Ground-space overlaps and the gap of a qutrit chain with a matrix-product ground state

On an infinite chain with the states |0⟩, |1⟩, |2⟩, Ω has amplitudes ⋯A(s₁)A(s₂)⋯, where
A(0) = [[2,0], [0,−2]]
A(1) = [[0,0], [2,−1]]
A(2) = [[1,−2], [0,0]]
In H = Σhᵢ, each h projects 2 adjacent sites on the kernel of their density matrix in Ω. Bound the bulk gap Δ.

All bounds are rounded outwards (lower ones down, upper ones up). Percentages come from the printed bounds.

The entries of A(s₁)A(s₂) give the 2-site states that occur in Ω:
(1,1): 4|00⟩ + 2|02⟩ + 2|20⟩ − 4|21⟩ + |22⟩
(1,2): −4|02⟩ + 4|20⟩ + 2|21⟩ − 2|22⟩
(2,1): −4|01⟩ + 4|10⟩ − 2|11⟩ + 2|12⟩
(2,2): 4|00⟩ + 2|01⟩ + 2|10⟩ + |11⟩ − 4|12⟩
They span 4 of 9 dimensions. Products of length 2 span all 2×2 matrices and 3 sites have exactly 4 zero-energy states. So on any longer stretch those differ only by their end indices, and Ω is the infinite chain's only one.

Lower bounds. Let εₘ be the least nonzero level of m consecutive terms with open ends. Terms more than 1 apart commute, so their products are ≥ 0, and ‖h‖ ≤ 1. Squaring the block and adding its translates, as Knabe did, then gives Δ ≥ (mεₘ − 1)/(m − 1). Gosset and Mozgunov's weights j(m + 1 − j) on the terms give (35/32)(ε₅ − 1/7) at m = 5. A semidefinite program also finds a γ for which H² − γH splits into positive m-term pieces and positive distant products, so Δ ≥ γ.
m | largest matrix | εₘ ≥ | Knabe | Gosset–Mozgunov | unknowns in the program | γ | seconds
2 | 27 | 0.4044 | none | none | 15 | fails (≈ −0.093) | 0.02
3 | 81 | 0.3430 | 0.0145 | 0.0597 | 276 | 0.186 | 0.2
4 | 243 | 0.3015 | 0.0686 | 0.120 | 3003 | 0.2156 | 11
5 | 729 | 0.2806 | 0.100 | 0.150 | – | not run | 0.6

The transfer map E(X) = ΣA(s)XA(s)ᵀ is [[5,−2,−2,4], [0,−4,0,0], [0,0,−4,0], [4,−2,−2,5]] on X₁₁,X₁₂,X₂₁,X₂₂. From (x + 4)²(x − 1)(x − 9) = 0 its top eigenvalue is λ = 9, with left eigenvector L = [[13,−4], [−4,13]] and right R = diag(1, 1). The next in modulus is −4, so the correlation length is 1.23.

Inner products of n-site ground states are entries of Eⁿ:
E²: [[41,−10,−10,40], [0,16,0,0], [0,0,16,0], [40,−10,−10,41]]
E³: [[365,−122,−122,364], [0,−64,0,0], [0,0,−64,0], [364,−122,−122,365]]
E⁴: [[3281,−970,−970,3280], [0,256,0,0], [0,0,256,0], [3280,−970,−970,3281]]
E⁵: [[29525,−9242,−9242,29524], [0,−1024,0,0], [0,0,−1024,0], [29524,−9242,−9242,29525]]
They fix δ = ‖G_XY G_YZ − G_XYZ‖, where G projects on the zero-energy states of adjacent stretches X, Y, Z. Following Fannes, Nachtergaele and Werner, cover the chain by blocks XY of m terms, s = |X| = |Z| sites apart. Each is at least εₘ(1 − G), and those projectors add up to an operator with gap at least 1 − 2δ. Averaging over the s placements gives Δ ≥ (s/m)εₘ(1 − 2δ):
2+1+2 sites: δ ≤ 0.548, no bound
2+2+2 sites: δ ≤ 0.212, Δ ≥ (2/3)·0.3430·0.576 ≥ 0.131
3+2+3 sites: δ ≤ 0.209, Δ ≥ (3/4)·0.3015·0.582 ≥ 0.131
3+3+3 sites: δ ≤ 0.0934, Δ ≥ (3/5)·0.2806·0.8132 ≥ 0.136
Nachtergaele's martingale method instead sorts an excitation by the leftmost site Z at which it leaves the ground space. If YZ has n sites and m terms, X is infinite and δ√n < 1, then Δ ≥ εₘ(1 − δ√n)²/m:
∞+2+1 sites: δ ≤ 0.212, δ√3 ≤ 0.368, Δ ≥ 0.4044·0.632²/2 ≥ 0.0807
∞+3+1 sites: δ ≤ 0.0954, δ√4 ≤ 0.191, Δ ≥ 0.3430·0.809²/3 ≥ 0.0748
∞+4+1 sites: δ ≤ 0.042, δ√5 ≤ 0.094, Δ ≥ 0.3015·0.906²/4 ≥ 0.0618
∞+5+1 sites: δ ≤ 0.0187, δ√6 ≤ 0.046, Δ ≥ 0.2806·0.954²/5 ≥ 0.0510

One site has density matrix [[104,10,10], [10,65,−16], [10,−16,65]]/234. A single mode Σₓe^(ikx)(Oₓ − ⟨O⟩)Ω is orthogonal to Ω, so Δ is at most its energy f/S, where f and S are the Fourier sums over all x of ⟨O₀†HOₓ⟩ and of the connected Cₓ = ⟨O₀†Oₓ⟩. Cₓ and S come from unrounded values. Leaving out each O that repeats a bound:
O | ⟨O⟩ | C₀, C₁, C₂ | f | k | S | Δ ≤
|0⟩⟨0| | 4/9 | 20/81, 0, 0 | 0.335 + 0.0323 cos k | π | 20/81 | 1.23
|0⟩⟨1| | 5/117 | 0.276, −0.0759, 0.0448 | 0.228 − 0.0173 cos k | π | 0.585 | 0.420
|1⟩⟨0| | 5/117 | 0.443, −0.0759, 0.0448 | 0.569 − 0.0194 cos k | π | 0.752 | 0.783
|1⟩⟨1| | 5/18 | 65/324, −5/108, −5/972 | 0.243 − 0.100 cos k | π/2 | 700/3321 | 1.16
|1⟩⟨2| | −8/117 | 0.273, 0.0257, −0.0114 | 0.348 + 0.113 cos k | 2π/3 | 0.269 | 1.09
Optimizing a plane wave of one tensor that replaces the A's on 1, 2, 3, 4, 5 sites (8, 24, 72, 216, 648 parameters, 3 s) gives Δ ≤ 0.233, 0.2173, 0.2170, 0.2170, 0.2170 at k = π.

So 0.2156 ≤ Δ ≤ 0.2170, a width of 0.65% of the upper bound. Overlapping blocks reach 63% of the upper bound, and the martingale method 37%.